Moment hierarchy for a compass-type model on a four-coordinated tetragonal net, K = (−1, −1)

Spins 1/2 with Pauli matrices σ = (X, Y, Z) sit on an infinite four-coordinated tetragonal net. Its 3D cell has four sites (A1 to A4), and A2(0,1,0) is A2 shifted by (0,1,0) cells. Each cell's eight bonds form two symmetry classes:
class 1, K₁ = −1: x-bonds A1–A2(0,1,0), A1–A4(0,0,1), A2–A3(−1,0,1), A3–A4(−1,−1,0) (making chains)
class 2, K₂ = −1: y-bonds A1–A2, A1–A4, A2–A3, A3–A4 (making squares)
H = Σ K σᵞᵢσᵞⱼ counts each bond once. Here γ is the bond's own axis. Bound the ground-state energy per site, e.

Bounds and proved ranges are rounded outwards (lower ends down, upper ends up), and a tiny safety margin can shift even round values. Gaps and percentages come from the printed numbers.

Let k₁, k₂ be the means of ⟨σᵞσᵞ⟩ over each class. Then e = −k₁ − k₂. Squares give a first bound. Products are symmetrized, so that anticommuting strings cancel, and a string outside H is bounded by ±1.
Call A1 site 0 and A2(0,1,0), A4(0,0,1), A2, A4 sites 1 to 4, with T₁ = X₀X₁+X₀X₂ and T₂ = Y₀Y₃+Y₀Y₄. For V = −2.8 + T₁ + T₂,
  0 ≤ V² = 7.84 − 5.6 T₁ − 5.6 T₂ + T₁² + 2T₁T₂ + T₂².
On average T₁ = 2k₁, T₂ = 2k₂, T₁² ≤ 4, T₁T₂ = 0 and T₂² ≤ 4, so −11.2 k₁ − 11.2 k₂ ≥ −15.84.
Multiplying by 5/56 gives e ≥ −1.4143.

Any state bounds e from above. These repeat a unit along the given cell vectors, perhaps with commuting or disjoint gates on top, so that interval arithmetic can evaluate them on the infinite lattice.
optimized unit | repeated by | e ≤
four unentangled spins | (1,0,0) (0,1,0) (0,0,1) | −1 + 10⁻⁶
four spins with 8 commuting gates exp(−iθSᶻSᶻ), one a bond, in local axes | (1,0,0) (0,1,0) (0,0,1) | −1.1211
one 16-site cluster | (1,2,0) (1,1,−2) (1,0,0) | −1.1441
one 16-site cluster joined by four 4-site gates | (1,1,1) (1,−1,−1) (0,1,−1) | −1.1441

The matrix ⟨P†Q⟩ over any list of operators is positive semidefinite in every state. A ground state averaged over symmetries keeps its energy, so entries can be equated under translations and 8 point operations, and many vanish or coincide by spin symmetries and time reversal. Optimizing over the remaining entries, or moments, is a semidefinite program, whose dual certificate is verified in interval arithmetic. The list is centred on A1, with 1 included, and reach is the sum of an operator's sites' distances from the centre, in bonds. For example, with A1, A2(0,1,0), A2, A4(0,0,1) as sites 0 to 3, the matrix's real part includes
P \ Q | X₀ | X₁ | X₃ | iZ₀Y₂
X₀ | 1 | k₁ | k₁ | k₂
X₁ | k₁ | 1 | ⟨X₁X₃⟩ | 0
X₃ | k₁ | ⟨X₁X₃⟩ | 1 | 0
iZ₀Y₂ | k₂ | 0 | 0 | 1

rung | operators added (how many) | moments | e ≥ | relative gap to −1.1441 | uncertified k₁, k₂ | seconds
1 | X, Y, Z to reach 1 (15); H's own bond strings to reach 1 (4) | 4 | −1.4143 | 24% | 0.71, 0.71 | <0.1
2 | X, Y, Z to reach 5 (627); H's own bond strings to reach 7 (136) | 591 | −1.4143 | 24% | 0.71, 0.71 | 0.5
3 | other Pauli strings on bonds to reach 9 (2400) | 626 | −1.2327 | 7.7% | 0.62, 0.61 | 0.5
4 | products of spins two steps apart to reach 4 (549) | 1046 | −1.2162 | 6.3% | 0.61, 0.61 | 0.9
5 | three-spin products to reach 5 (837) | 1234 | −1.1895 | 4.0% | 0.61, 0.58 | 2
6 | H's own bond strings to reach 9 (300); products of spins two steps apart to reach 8 (4878); three-spin products to reach 8 (2646) | 4166 | −1.1839 | 3.5% | 0.61, 0.57 | 61
Three-spin products live on connected triples.

Starting from rung 5's −1.1895, each group of operators is either dropped or extended by one shell, and the extensions' gains were used to choose rung 6:
operators | e ≥ if dropped | next reach (how many) | moments | e ≥ if extended
X, Y, Z | −1.1980 | not run | – | –
H's own bond strings | −1.1932 | 9 (300) | 2084 | −1.1885
other Pauli strings on bonds | −1.1989 | not run | – | –
products of spins two steps apart | −1.1970 | 6 (1809) | 1649 | −1.1863
three-spin products | −1.2162 | 6 (1755) | 1784 | −1.1861
Dropping three-spin products costs most, 0.0267 or 59% of that rung's gap. Of the extensions that were run, that of three-spin products gains most, 0.0034 or 7.5% of that rung's gap. Adding other Pauli strings on bonds gained 0.1816 at first, but only 0.0094 of that is lost by dropping them now.

Rung 6 raises the −1.4143 worked out above to −1.1839, with a separate certificate that isn't printed. So −1.1839 ≤ e ≤ −1.1441, which is 0.1441 to 0.1839 below the unentangled state's −1. Diagonalizing 16 sites with periods (1,1,1) (1,1,−1) (1,−1,−1) gives an uncertified −1.1739. Minimizing and maximizing a mean under rung 5 and e ≤ −1.1441 bounds it too.
symmetry-averaged mean | rung 6, uncertified | best trial state | proved range
k₁ | 0.609 | 0.808 | 0.244 to 0.907
k₂ | 0.575 | 0.336 | 0.237 to 0.900

At other values of K₂, rung 5 and a state with commuting gates, its repeating unit and angles chosen afresh for each row, give these bounds, beside the rung's uncertified means:
K₂ | e ≥ | e ≤ | relative gap | k₁ | k₂
−1.75 | −1.8280 | −1.8207 | 0.40% | 0.17 | 0.95
−1.5 | −1.5948 | −1.5821 | 0.80% | 0.22 | 0.92
−1.25 | −1.3733 | −1.3480 | 1.9% | 0.32 | 0.84
−0.75 | −1.0862 | −1.0690 | 1.6% | 0.87 | 0.28
−0.5 | −1.0340 | −1.0310 | 0.29% | 0.96 | 0.15
0 | −1.0001 | −0.9999 | 0.020% | 1.00 | 0.00